Lowest level of an undecomino with free and repulsive walls

· A · · · ·
B C D E F G
· H I J K ·

In the union of these 11 unit squares, a particle has the energy ∫|∇ψ|² + ∮αψ², so that ∂ψ/∂n + αψ = 0 on the boundary. Here α = 1 along the right of A and the bottom of G; and α = 0 (free, or Neumann) on every other wall. Bound the lowest eigenvalue λ, in the continuum. How does λ respond to a change of one wall?

Bounds are rounded outwards (lower ones down, upper ones up). Gaps come from the printed bounds.

A constant ψ gives λ ≤ (1×2)/11 = 2/11. Along a straight run of squares, the energy per unit probability is at least the lowest level of an interval with the same length and end coefficients.

direction | runs | length | α at the ends | level ≥
along x | A | 1 | 0, 1 | 0.7401
along x | BCDEFG | 6 | 0, 0 | 0
along x | HIJK | 4 | 0, 0 | 0
along y | ACH | 3 | 0, 0 | 0
along y | B | 1 | 0, 0 | 0
along y | DI, EJ, FK | 2 | 0, 0 | 0
along y | G | 1 | 0, 1 | 0.7401

No square's two runs are cheaper than B's, so slicing gives only λ ≥ 0.

From above, try a piecewise bilinear ψ with these corner values:

 · 13  8  ·  ·  ·  ·
18 16 14 18 16 13 11
18 18 18 18 17 12  6
 · 19 19 18 17 16  ·

Summed over A to K, ∫|∇ψ|² = (204 + 16 + 64 + 64 + 16 + 100 + 166 + 6 + 4 + 6 + 94)/6 = 370/3 and ∫ψ² = (5952 + 11032 + 9832 + 10432 + 10720 + 7618 + 4048 + 12324 + 11992 + 11028 + 8692)/36 = 51835/18. The integral of ψ² is 208 where α = 1. So λ ≤ 852/7405 ≤ 0.1151.

Hersch's method gives each shared edge its own number p, and adds p∫ψ² over that edge to the energy on one side and −p∫ψ² on the other, which changes nothing in total. Each square then separates into intervals with these Robin coefficients at their ends (α at walls), and λ is at least the lowest square's level. The table gives each interval's two coefficients and its ground state, with rounded constants and coordinates measured within the square, and adds up the exact levels, each rounded down.

square | x ends: ground state | y ends: ground state | level ≥
A | (0, 1): cos(0.860x) | (−0.54, 0): cosh(0.808(1−y)) | 0.7401 − 0.6527 = 0.0874
B | (0, 0.09): cos(0.296x) | (0, 0): 1 | 0.0873
C | (−0.09, −0.16): cosh(0.507x − 0.18) | (−0.09, 0.54): cos(0.590y + 0.15) | −0.2567 + 0.3479 = 0.0912
D | (0.16, 0.01): cos(0.403x − 0.38) | (−0.07, 0): cosh(0.268(1−y)) | 0.1623 − 0.0717 = 0.0906
E | (−0.01, 0.14): cos(0.351x + 0.028) | (−0.03, 0): cosh(0.174(1−y)) | 0.1232 − 0.0304 = 0.0928
F | (−0.14, 0.54): cos(0.534x + 0.26) | (−0.18, 0): cosh(0.437(1−y)) | 0.2855 − 0.1914 = 0.0941
G | (−0.54, 0): cosh(0.808(1−x)) | (1, 0): cos(0.860(1−y)) | −0.6527 + 0.7401 = 0.0874
H | (0, 0): 1 | (0, 0.09): cos(0.296y) | 0.0873
I | (0, 0.02): cos(0.141x) | (0, 0.07): cos(0.262y) | 0.0198 + 0.0683 = 0.0881
J | (−0.02, 0.08): cos(0.239x + 0.083) | (0, 0.03): cos(0.172y) | 0.0572 + 0.0297 = 0.0869
K | (−0.08, 0): cosh(0.287(1−x)) | (0, 0.18): cos(0.412y) | −0.0822 + 0.1697 = 0.0875

Hence λ ≥ 0.0869, set by J. Subdividing tightens this. Each row below uses the optimal p on its grid for the lower bound, and Rayleigh–Ritz with piecewise biquadratic functions for the upper one. Graded parts grow as 1:3:5:… from both ends.

parts per side | numbers p | functions | lower | upper | gap/upper | time
1 | 13 | 63 | 0.0892 | 0.1010 | 12% | 8 ms
2 equal | 70 | 213 | 0.0939 | 0.0994 | 5.5% | 20 ms
4 graded | 316 | 777 | 0.0970 | 0.0986 | 1.6% | 40 ms
8 graded | 1336 | 2961 | 0.09795 | 0.09836 | 0.42% | 0.1 s
16 graded | 5488 | 11553 | 0.09822 | 0.09833 | 0.11% | 0.6 s

With a single wall changed, the same two methods give these enclosures of λ, for seven of the twelve walls.

wall | α | lower | upper
bottom of G | 1 → 0 | 0.04122 | 0.04131
right of A | 1 → 0 | 0.03670 | 0.03677
left of H | 0 → ∞ | 0.2287 | 0.2310
bottom of B | 0 → ∞ | 0.1913 | 0.1949
right of K | 0 → ∞ | 0.1807 | 0.1817
right of G | 0 → ∞ | 0.1226 | 0.1229
left of B | 0 → ∞ | 0.1590 | 0.1594